The first heavy-hole miniband of a Ge/SiGe superlattice with ten layers in 27.2 nm

At zero in-plane momentum, a heavy hole's envelope u(z) has H = −(d/dz) p (d/dz) + V, with p = (38.1/m) meV nm² for a relative mass m. These model layers repeat without end:

layer | material | d (nm) | V (meV) | m
1 | Si0.3Ge0.7 | 2 | 210 | 0.22
2 | Ge | 5 | 0 | 0.2
3 | Si0.3Ge0.7 | 2 | 210 | 0.22
4 | Ge | 3 | 0 | 0.2
5 | Si0.3Ge0.7 | 1.5 | 210 | 0.22
6 | Ge | 4 | 0 | 0.2
7 | Si0.3Ge0.7 | 1.5 | 210 | 0.22
8 | Ge | 3 | 0 | 0.2
9 | Si0.3Ge0.7 | 1.2 | 210 | 0.22
10 | Ge | 4 | 0 | 0.2

Enclose miniband 1 for all Bloch vectors, in meV.

All bounds are rounded outwards (lower ones down, upper ones up). Widths, gaps and percentages come from the printed bounds.

A free (Neumann) cut lets u jump, so it can only lower the levels. A hard (Dirichlet) one forces u = 0, and can only raise them. Neither leaves any dependence on the Bloch vector. Cutting all ten interfaces leaves boxes with levels V + p(jπ/d)², from j = 0 if free and j = 1 if hard. Here p ≈ 173.2, 190.5, 173.2, 190.5, 173.2, 190.5, 173.2, 190.5, 173.2, 190.5 and pπ²/d² ≈ 427, 75.2, 427, 209, 760, 118, 760, 209, 1187, 118. Rounded outwards, the free levels start 0, 0 and the hard ones 76, 118.

Cutting through the middles of layers 1, 3, 5, 7 and 9 leaves five wells.

between layers | lowest free levels ≥ | lowest hard levels ≤
1 and 3 | 32.853, 124.231 | 43.081, 171.283
3 and 5 | 56.042 | 93.455
5 and 7 | 38.800 | 65.535
7 and 9 | 50.004 | 103.791
9 and 1 | 38.883 | 64.896

Sorted, these put miniband 1 in [32.853, 43.081] and miniband 2 above 38.800, which doesn't separate them.

Each level is certified by a count. A layer's solution with end values u and w gives ⟨H − E⟩ = a(u² + w²) − 2buw, where q = √(|E − V|/p), a = pq cot qd and b = pq/sin qd (hyperbolic if E < V). Adding these forms gives an exact Schur complement, a cyclic matrix in which neighbouring interfaces couple by −b (the last by +b if u is antiperiodic). So the levels below E number Σ ⌊qd/π⌋, over layers with E > V, plus that matrix's negative pivots (Wittrick–Williams).

By Floquet theory the bottom of miniband 1 is the first periodic level. At E = 36.462, with p and q unrounded in the later columns:

layer | E − V | q | qd | a | b
1 | −173.538 | 1.0010 | 2.002 | 179.80166 | 47.69706
2 | 36.462 | 0.4375 | 2.187 | −59.08201 | 102.16014
3 | −173.538 | 1.0010 | 2.002 | 179.80166 | 47.69706
4 | 36.462 | 0.4375 | 1.312 | 22.02042 | 86.20273
5 | −173.538 | 1.0010 | 1.502 | 191.46758 | 81.27859
6 | 36.462 | 0.4375 | 1.750 | −15.09544 | 84.69878
7 | −173.538 | 1.0010 | 1.502 | 191.46758 | 81.27859
8 | 36.462 | 0.4375 | 1.312 | 22.02042 | 86.20273
9 | −173.538 | 1.0010 | 1.201 | 207.85791 | 114.67904
10 | 36.462 | 0.4375 | 1.750 | −15.09544 | 84.69878

From the interface before layer 1, the diagonal is 164.70622, 120.71965, 120.71965, 201.82208, 213.48800, 176.37214, 176.37214, 213.48800, 229.87833, 192.76247 and the corner entry −84.69878. These rounded entries have pivots 165, 107, 23.1, 103, 142, 130, 121, 159, 183, 0.013, of the same signs as the exact ones, so the count is 0 + 0 = 0 and the bottom is above 36.462.

The top of miniband 1 is the first antiperiodic level. At E = 36.546:

layer | E − V | q | qd | a | b
1 | −173.454 | 1.0008 | 2.002 | 179.7645 | 47.7095
2 | 36.546 | 0.4380 | 2.190 | −59.4663 | 102.4610
3 | −173.454 | 1.0008 | 2.002 | 179.7645 | 47.7095
4 | 36.546 | 0.4380 | 1.314 | 21.9110 | 86.2676
5 | −173.454 | 1.0008 | 1.501 | 191.4351 | 81.2915
6 | 36.546 | 0.4380 | 1.752 | −15.2865 | 84.8274
7 | −173.454 | 1.0008 | 1.501 | 191.4351 | 81.2915
8 | 36.546 | 0.4380 | 1.314 | 21.9110 | 86.2676
9 | −173.454 | 1.0008 | 1.201 | 207.8297 | 114.6913
10 | 36.546 | 0.4380 | 1.752 | −15.2865 | 84.8274

From the interface before layer 1, the diagonal is 164.4780, 120.2982, 120.2982, 201.6755, 213.3461, 176.1486, 176.1486, 213.3461, 229.7407, 192.5432 and the corner entry 84.8274. These rounded entries have pivots 164, 106, 21.7, 96.7, 136, 128, 120, 158, 183, −0.18, of the same signs as the exact ones, so the count is 0 + 1 = 1 and the top is below 36.546.

Bisecting on the same count gives the levels for each choice of cut:

cut at | bottom ≥ | top ≤ | excess over the last row's width | time
every interface | 0 | 76 | 9.1×10⁴% | –
every barrier | 32.853 | 43.081 | 1.2×10⁴% | 0.4 s
middle of layer 1 only | 34.81 | 39.69 | 5772% | 0.2 s on average
middle of layer 2 only | 36.16 | 43.95 | 9274% | –
middle of layer 3 only | 34.54 | 38.99 | 5255% | –
middle of layer 4 only | 36.244 | 36.841 | 618% | –
middle of layer 5 only | 36.445 | 36.598 | 84% | –
middle of layer 6 only | 36.4591 | 36.5490 | 8.2% | –
middle of layer 7 only | 36.4617 | 36.5522 | 8.9% | –
middle of layer 8 only | 36.359 | 36.628 | 224% | –
middle of layer 9 only | 36.024 | 36.813 | 849% | –
middle of layer 10 only | 36.12 | 37.20 | 1200% | –
no cut | 36.4620 | 36.5451 | – | 0.2 s

The free cut in layer 3 loses about 1.9 at the bottom. Adding γu² just after it and subtracting γu² just before it changes nothing in the uncut crystal, but makes the bound 35.7752 at γ = −59, 36.4310 at γ = −120 and −138.7522 at γ = −240 meV nm. These γ are chosen from the uncut crystal's edge state, as about half, once and twice its p(du/dz)/u ≈ −118 there.

With no cut, the bottom is also at most 36.4621 and the top at least 36.5450, so the width lies in [0.0829, 0.0831]. Miniband 2 starts in [44.1405, 44.1406], so the gap above lies in [7.5954, 7.5956].